A sum of squares for free fermions on a graph of six sites and eight bonds

The c are fermion operators, and n = c†c. There are N particles. Enclose the lowest eigenvalue E₀ of
  (a) H = −n₁ − 2n₂ − (2c†₁c₂ + 2c†₂c₃ + 2c†₂c₄ + 2c†₂c₅ + 2c†₂c₆ + 2c†₃c₆ + 2c†₄c₅ + 2c†₅c₆ + h.c.); N = 4
  (b) H = −2n₁ − (c†₁c₂ + 3c†₂c₃ + 3c†₂c₄ + 3c†₂c₅ + 3c†₂c₆ − c†₃c₆ − c†₄c₅ + 3c†₅c₆ + h.c.); N = 4

Bounds are rounded outwards (lower ones down, upper ones up). Unless stated otherwise, percentages come from the rounded numbers as printed.

(a) The aim is to write the energy as a constant plus squares A†A, whose means cannot be negative. H is unchanged by complex conjugation and the site permutation (3 4)(5 6). Average the ground state over the group that these generate, and write ≃ between operators that then have equal means. Then H ≃ −n₁ − 2n₂ − 4c†₁c₂ − 8c†₂c₃ − 8c†₂c₅ − 8c†₃c₆ − 4c†₅c₆. Take
  A₁ = 3c₁ − 8c₂ + 9c₄ − 8c₅ + 8c₆
    A₁†A₁ = 9n₁ + 64n₂ + 81n₄ + 64n₅ + 64n₆ − (24c†₁c₂ − 27c†₁c₄ + 24c†₁c₅ − 24c†₁c₆ + 72c†₂c₄ − 64c†₂c₅ + 64c†₂c₆ + 72c†₄c₅ − 72c†₄c₆ + 64c†₅c₆ + h.c.) ≃ 9n₁ + 64n₂ + 81n₃ + 128n₅ − 48c†₁c₂ + 54c†₁c₃ − 144c†₂c₃ + 144c†₃c₅ − 144c†₃c₆ − 128c†₅c₆
  A₂ = 8c†₂ + 8c†₃ + 3c†₅ + 9c†₆
    A₂†A₂ = 218 − 64n₂ − 64n₃ − 9n₅ − 81n₆ − (64c†₂c₃ + 24c†₂c₅ + 72c†₂c₆ + 24c†₃c₅ + 72c†₃c₆ + 27c†₅c₆ + h.c.) ≃ 218 − 64n₂ − 64n₃ − 90n₅ − 128c†₂c₃ − 192c†₂c₅ − 48c†₃c₅ − 144c†₃c₆ − 54c†₅c₆
  A₃ = 5c†₁ + 4c†₂ + c†₄
    A₃†A₃ = 42 − 25n₁ − 16n₂ − n₄ − (20c†₁c₂ + 5c†₁c₄ + 4c†₂c₄ + h.c.) ≃ 42 − 25n₁ − 16n₂ − n₃ − 40c†₁c₂ − 10c†₁c₃ − 8c†₂c₃
  (Σn − 4) ≃ −4 + n₁ + n₂ + 2n₃ + 2n₅, whose mean is 0
Let W = A₁†A₁ + 3A₂†A₂ + 6A₃†A₃ + 71(Σn − 4), and compare it with the energy term by term:
operator | coefficient in W | in 72H
c†₁c₂ | −48 + 6·(−40) = −288 | −288
c†₂c₃ | −144 + 3·(−128) + 6·(−8) = −576 | −576
c†₂c₅ | 3·(−192) = −576 | −576
c†₃c₆ | −144 + 3·(−144) = −576 | −576
c†₅c₆ | −128 + 3·(−54) = −290 | −288
n₁ | 9 + 6·(−25) + 71 = −70 | −72
n₂ | 64 + 3·(−64) + 6·(−16) + 71 = −153 | −144
c†₁c₃ | 54 + 6·(−10) = −6 | 0
n₃ | 81 + 3·(−64) + 6·(−1) + 71·2 = 25 | 0
c†₃c₅ | 144 + 3·(−48) = 0 | 0
n₅ | 128 + 3·(−90) + 71·2 = 0 | 0
1 | 3·218 + 6·42 + 71·(−4) = 622 | 0
So 72H ≃ W − 622 − 2n₁ + 9n₂ − 25n₃ + 6c†₁c₃ + 2c†₅c₆. As ⟨W⟩ ≥ 0 and products of n's have means in [0, 1] and the other terms in [−½, ½], E₀ ≥ (−622 − 2 − 25 − 3 − 1)/72 = −653/72 ≥ −9.0695.

For an upper bound, take the state (unnormalized; a ket lists its sites' occupations, and its own creation operators stand in the order of those sites):
  4|111010⟩ + 5|111001⟩ − 5|110110⟩ − 4|110101⟩ − 5|110011⟩ − 6|101110⟩ − 6|101101⟩ − 4|101011⟩ − 4|100111⟩ − 3|011110⟩ − 3|011101⟩ on sites 1, 2, 3, 4, 5 and 6, with ⟨c†₁c₂⟩ = 36/229, ⟨c†₂c₃⟩ = ⟨c†₂c₄⟩ = 74/229, ⟨c†₂c₅⟩ = ⟨c†₂c₆⟩ = 4/229, ⟨c†₃c₆⟩ = ⟨c†₄c₅⟩ = 44/229, ⟨c†₅c₆⟩ = 85/229, ⟨n₁⟩ = 211/229, ⟨n₂⟩ = 125/229
This gives −4·(36/229) − 8·(74/229) − 8·(4/229) − 8·(44/229) − 4·(85/229) = −1460/229 from the hopping and −211/229 − 2·(125/229) = −461/229 from the site terms. So ⟨H⟩ = −1921/229 ≤ −8.3886.

Hence −9.0695 ≤ E₀ ≤ −8.3886, a gap of 11% of the energy that the trial state gains by hopping (6.376). Numerically (uncertified) E₀ ≈ −8.7160, so the lower bound has 52% of the slack. Of the unrounded lower bound's slack in the ground state, in shares rounded to add up, the squares in turn hold 17%, 8%, 5%, and the leftover terms 70%.

(b) Average as before. Then H ≃ −2n₁ − 2c†₁c₂ − 12c†₂c₃ − 12c†₂c₅ + 4c†₃c₆ − 6c†₅c₆. Take
  A₁ = c₁ − 9c₂ + 3c₃ + 7c₄ + 10c₅ − 2c₆
    A₁†A₁ = n₁ + 81n₂ + 9n₃ + 49n₄ + 100n₅ + 4n₆ − (9c†₁c₂ − 3c†₁c₃ − 7c†₁c₄ − 10c†₁c₅ + 2c†₁c₆ + 27c†₂c₃ + 63c†₂c₄ + 90c†₂c₅ − 18c†₂c₆ − 21c†₃c₄ − 30c†₃c₅ + 6c†₃c₆ − 70c†₄c₅ + 14c†₄c₆ + 20c†₅c₆ + h.c.) ≃ n₁ + 81n₂ + 58n₃ + 104n₅ − 18c†₁c₂ + 20c†₁c₃ + 16c†₁c₅ − 180c†₂c₃ − 144c†₂c₅ + 42c†₃c₄ + 32c†₃c₅ + 128c†₃c₆ − 40c†₅c₆
  A₂ = 2c†₁ + 4c†₂ + 4c†₃ + c†₄ + c†₅
    A₂†A₂ = 38 − 4n₁ − 16n₂ − 16n₃ − n₄ − n₅ − (8c†₁c₂ + 8c†₁c₃ + 2c†₁c₄ + 2c†₁c₅ + 16c†₂c₃ + 4c†₂c₄ + 4c†₂c₅ + 4c†₃c₄ + 4c†₃c₅ + c†₄c₅ + h.c.) ≃ 38 − 4n₁ − 16n₂ − 17n₃ − n₅ − 16c†₁c₂ − 20c†₁c₃ − 4c†₁c₅ − 40c†₂c₃ − 8c†₂c₅ − 8c†₃c₄ − 8c†₃c₅ − 2c†₃c₆
  A₃ = 2c†₂ + 3c†₅ + 3c†₆
    A₃†A₃ = 22 − 4n₂ − 9n₅ − 9n₆ − (6c†₂c₅ + 6c†₂c₆ + 9c†₅c₆ + h.c.) ≃ 22 − 4n₂ − 18n₅ − 24c†₂c₅ − 18c†₅c₆
  A₄ = 6c†₁ − 2c†₂ − 3c†₃ − 2c†₄
    A₄†A₄ = 53 − 36n₁ − 4n₂ − 9n₃ − 4n₄ + (12c†₁c₂ + 18c†₁c₃ + 12c†₁c₄ − 6c†₂c₃ − 4c†₂c₄ − 6c†₃c₄ + h.c.) ≃ 53 − 36n₁ − 4n₂ − 13n₃ + 24c†₁c₂ + 60c†₁c₃ − 20c†₂c₃ − 12c†₃c₄
  (Σn − 4) ≃ −4 + n₁ + n₂ + 2n₃ + 2n₅, whose mean is 0
Let W = 2A₁†A₁ + 8A₂†A₂ + 15A₃†A₃ + 2A₄†A₄ + 35(Σn − 4):
operator | in W | in 60H
c†₁c₂ | 2·(−18) + 8·(−16) + 2·24 = −116 | −120
c†₂c₃ | 2·(−180) + 8·(−40) + 2·(−20) = −720 | −720
c†₂c₅ | 2·(−144) + 8·(−8) + 15·(−24) = −712 | −720
c†₃c₆ | 2·128 + 8·(−2) = 240 | 240
c†₅c₆ | 2·(−40) + 15·(−18) = −350 | −360
n₁ | 2 + 8·(−4) + 2·(−36) + 35 = −67 | −120
c†₁c₃ | 2·20 + 8·(−20) + 2·60 = 0 | 0
c†₁c₅ | 2·16 + 8·(−4) = 0 | 0
n₂ | 2·81 + 8·(−16) + 15·(−4) + 2·(−4) + 35 = 1 | 0
n₃ | 2·58 + 8·(−17) + 2·(−13) + 35·2 = 24 | 0
c†₃c₄ | 2·42 + 8·(−8) + 2·(−12) = −4 | 0
c†₃c₅ | 2·32 + 8·(−8) = 0 | 0
n₅ | 2·104 + 8·(−1) + 15·(−18) + 35·2 = 0 | 0
1 | 8·38 + 15·22 + 2·53 + 35·(−4) = 600 | 0
So 60H ≃ W − 600 − 53n₁ − n₂ − 24n₃ − 4c†₁c₂ − 8c†₂c₅ + 4c†₃c₄ − 10c†₅c₆. Thus E₀ ≥ (−600 − 53 − 1 − 24 − 2 − 4 − 2 − 5)/60 = −691/60 ≥ −11.5167.

For an upper bound, take the state:
  6|111100⟩ − 5|111010⟩ − 3|111001⟩ + 3|110110⟩ + 5|110101⟩ − 2|110011⟩ + 7|101110⟩ + 7|101101⟩ − 2|101011⟩ − 2|100111⟩ + |011110⟩ + |011101⟩ on sites 1, 2, 3, 4, 5 and 6, with ⟨c†₁c₂⟩ = 7/108, ⟨c†₂c₃⟩ = ⟨c†₂c₄⟩ = 5/18, ⟨c†₂c₅⟩ = ⟨c†₂c₆⟩ = 23/108, ⟨c†₃c₆⟩ = ⟨c†₄c₅⟩ = −1/4, ⟨c†₅c₆⟩ = 10/27, ⟨n₁⟩ = 107/108
This gives −2·(7/108) − 12·(5/18) − 12·(23/108) + 4·(−1/4) − 6·(10/27) = −499/54 from the hopping and −2·(107/108) = −107/54 from the site terms. So ⟨H⟩ = −101/9 ≤ −11.2222.

Hence −11.5167 ≤ E₀ ≤ −11.2222, a gap of 3.2% of the energy that the trial state gains by hopping (9.241). Numerically E₀ ≈ −11.2515, so the lower bound has 90% of the slack. The squares hold 6%, 6%, 7%, 1%, and the leftover terms 80%.